Pairing the squares of a quadratic Hamiltonian

A particle in the plane has coordinates x, y and momenta p, q, with [x, p] = [y, q] = i. Find the lowest energy E₀ of H = (p − 3y)² + (3x + q)² + (3x + 3y)² + (3y)².

The product state's energy is rounded up. Percentages come from the rounded numbers as printed.

Number the squared operators in order, with [Lⱼ, Lₖ] = icⱼₖ. Then Lⱼ² + Lₖ² ≥ |cⱼₖ|, the difference being (Lⱼ ± iLₖ)†(Lⱼ ± iLₖ). The pairings give
  c₁₂ = −3 − 3 = −6 and c₃₄ = 0: H ≥ 6
  c₁₃ = −3 and c₄₂ = 3: H ≥ 6
  c₁₄ = 0 and c₂₃ = −3: H ≥ 3

Rotating L₂, L₃ and L₄ keeps H, and turns the first pairing's bound into n·(e ± b) for any unit vector n, where e and b are the two columns above. A rotation of all four makes two pairs that commute with each other, so the best n is sharp. Here e + b = (−6, 0, −3) and e − b = (−6, −6, 3), with squared lengths 45 and 81. So E₀ = 9.

With symmetrized products, H = 18x² + 18xy + 6xq + 27y² − 6yp + p² + q². The best centred product state has √(18·1) + √(27·1) = 3√2 + 3√3 < 9.439, which is 4.9% too high, while the best plain pairing, 6, is 33% too low.